Bottom of the lowest band, from local energies, in an oblique lattice with plane group p1

A particle in the infinite continuum has H = −∇² + V, where

V = 0.8 C₁ + 0.6 C₂ + 0.6 C₃
C₁ = sin x
C₂ = sin y
C₃ = sin(x + y)

The coordinates are the phases bᵢ·r of the cell's reciprocal basis, so ∇² = ∂x² + 0.5∂x∂y + 1.5∂y², with energies in units of ħ²b₁²/2m. Reciprocal vectors G = (h, j) have integer entries, and |G|² = h² + 0.5hj + 1.5j². Bound the least energy E₀, which is measured from V's mean.

Bounds are rounded outwards (lower ones down, upper ones up). Percentages come from the printed numbers.

Term by term V ≥ −(0.8×1 + 0.6×1 + 0.6×1) = −2, and subdividing the cell proves V ≥ v = −1.74. To improve on E₀ ≥ −1.74, write H = (∇ + ∇S)†·(∇ + ∇S) + ε, with S real and periodic. Here ε = V + ∇²S − |∇S|² is the local energy of exp(−S). The first term is nonnegative and annihilates exp(−S), so min ε ≤ E₀ ≤ max ε (Barta).

Build S from C₁, C₂ and C₃. Each symmetrized wave C below has −∇²C = tC, so its coefficient in ∇Cᵢ·∇Cⱼ is that in CᵢCⱼ times (tᵢ + tⱼ − t)/2.

wave | t | size at most
C₁ | 1 | 1
C₂ | 1.5 | 1
C₃ | 3 | 1
C₄ = cos x | 1 | 1
C₅ = cos y | 1.5 | 1
C₆ = cos(x − y) | 2 | 1
C₇ = cos(x + y) | 3 | 1
C₈ = cos 2x | 4 | 1
C₉ = cos 2y | 6 | 1
C₁₀ = cos(2x + y) | 6.5 | 1
C₁₁ = cos(x + 2y) | 8 | 1
C₁₂ = cos(2x + 2y) | 12 | 1

C₁² = 1/2 − (1/2) C₈, so |∇C₁|² = 1/2 + (1/2) C₈
C₁C₂ = (1/2) C₆ − (1/2) C₇, so ∇C₁·∇C₂ = (1/8) C₆ + (1/8) C₇
C₁C₃ = (1/2) C₅ − (1/2) C₁₀, so ∇C₁·∇C₃ = (5/8) C₅ + (5/8) C₁₀
C₂² = 1/2 − (1/2) C₉, so |∇C₂|² = 3/4 + (3/4) C₉
C₂C₃ = (1/2) C₄ − (1/2) C₁₁, so ∇C₂·∇C₃ = (7/8) C₄ + (7/8) C₁₁
C₃² = 1/2 − (1/2) C₁₂, so |∇C₃|² = 3/2 + (3/2) C₁₂

For S = s₁C₁ + s₂C₂ + s₃C₃, ε has mean −0.5 s₁² − 0.75 s₂² − 1.5 s₃², and its terms include C₁ times 0.8 − s₁, C₂ times 0.6 − 1.5 s₂ and C₃ times 0.6 − 3 s₃.

The coefficients 0.8, 0.4 and 0.2 would make ∇²S cancel V. Tuned for a term-by-term estimate, S = 0.19 C₁ + 0.23 C₂ + 0.2 C₃ gives
ε = −0.117725 + 0.61 C₁ + 0.255 C₂ − 0.0805 C₄ − 0.0475 C₅ − 0.010925 C₆ − 0.010925 C₇ − 0.01805 C₈ − 0.039675 C₉ − 0.0475 C₁₀ − 0.0805 C₁₁ − 0.06 C₁₂.
The waves add up to at most 1.2606 in size, so E₀ ≥ −1.379.

Tuned for the true minimum, S = 0.36 C₁ + 0.22 C₂ + 0.16 C₃ gives
ε = −0.1395 + 0.44 C₁ + 0.27 C₂ + 0.12 C₃ − 0.0616 C₄ − 0.072 C₅ − 0.0198 C₆ − 0.0198 C₇ − 0.0648 C₈ − 0.0363 C₉ − 0.072 C₁₀ − 0.0616 C₁₁ − 0.0384 C₁₂.
At (3π/2, 3π/2), ε ≈ −0.787, and subdivision proves −0.788 ≤ ε ≤ 0.75 everywhere.

Since min ε is concave in S, it can be maximized numerically, and then proved by subdivision. The listed waves join S in order of their terms' sizes in the last ε above. The shortfall is measured from the upper end of −0.4450 ≤ E₀ ≤ −0.4449, which Ritz's method and a Schur complement give in 415 fully symmetric functions (the ground state is positive, so it has that symmetry).

waves in S | rounded coefficients of C₁, C₂, C₃ | E₀ ≥ | relative shortfall | time
C₁, C₂ and C₃ | 0.37, 0.22, 0.16 | −0.786 | 77% | 40 ms
+ C₅, C₁₀ | 0.46, 0.26, 0.15 | −0.717 | 61% | 73 ms
+ C₄, C₈, C₁₁ | 0.57, 0.33, 0.13 | −0.558 | 25% | 80 ms
+ C₆, C₇, C₉, C₁₂ | 0.56, 0.31, 0.17 | −0.535 | 20% | 0.1 s
+ 12 more from the previous row's ε | 0.58, 0.30, 0.18 | −0.498 | 12% | 0.2 s
+ 24 more from the previous row's ε | 0.61, 0.32, 0.18 | −0.475 | 6.8% | 0.5 s

The dual of the first row minimizes the energy over densities subject only to the uncertainty relation ⟨−∇²⟩ ≥ (1/4) ⟨C₁⟩²/⟨1/2 + (1/2) C₈⟩ and those for other mixtures of C₁, C₂ and C₃. These means are uncertified:

mean of | relaxed density | ground state
C₁ | −0.64 | −0.56
C₂ | −0.52 | −0.36
C₃ | −0.46 | −0.23
−∇² | 0.32 | 0.36

Second-order perturbation theory gives −0.8²×(1/2)/1 − 0.6²×(1/2)/1.5 − 0.6²×(1/2)/3 ≈ −0.5000, which is provably too low, by about 12% of |E₀|.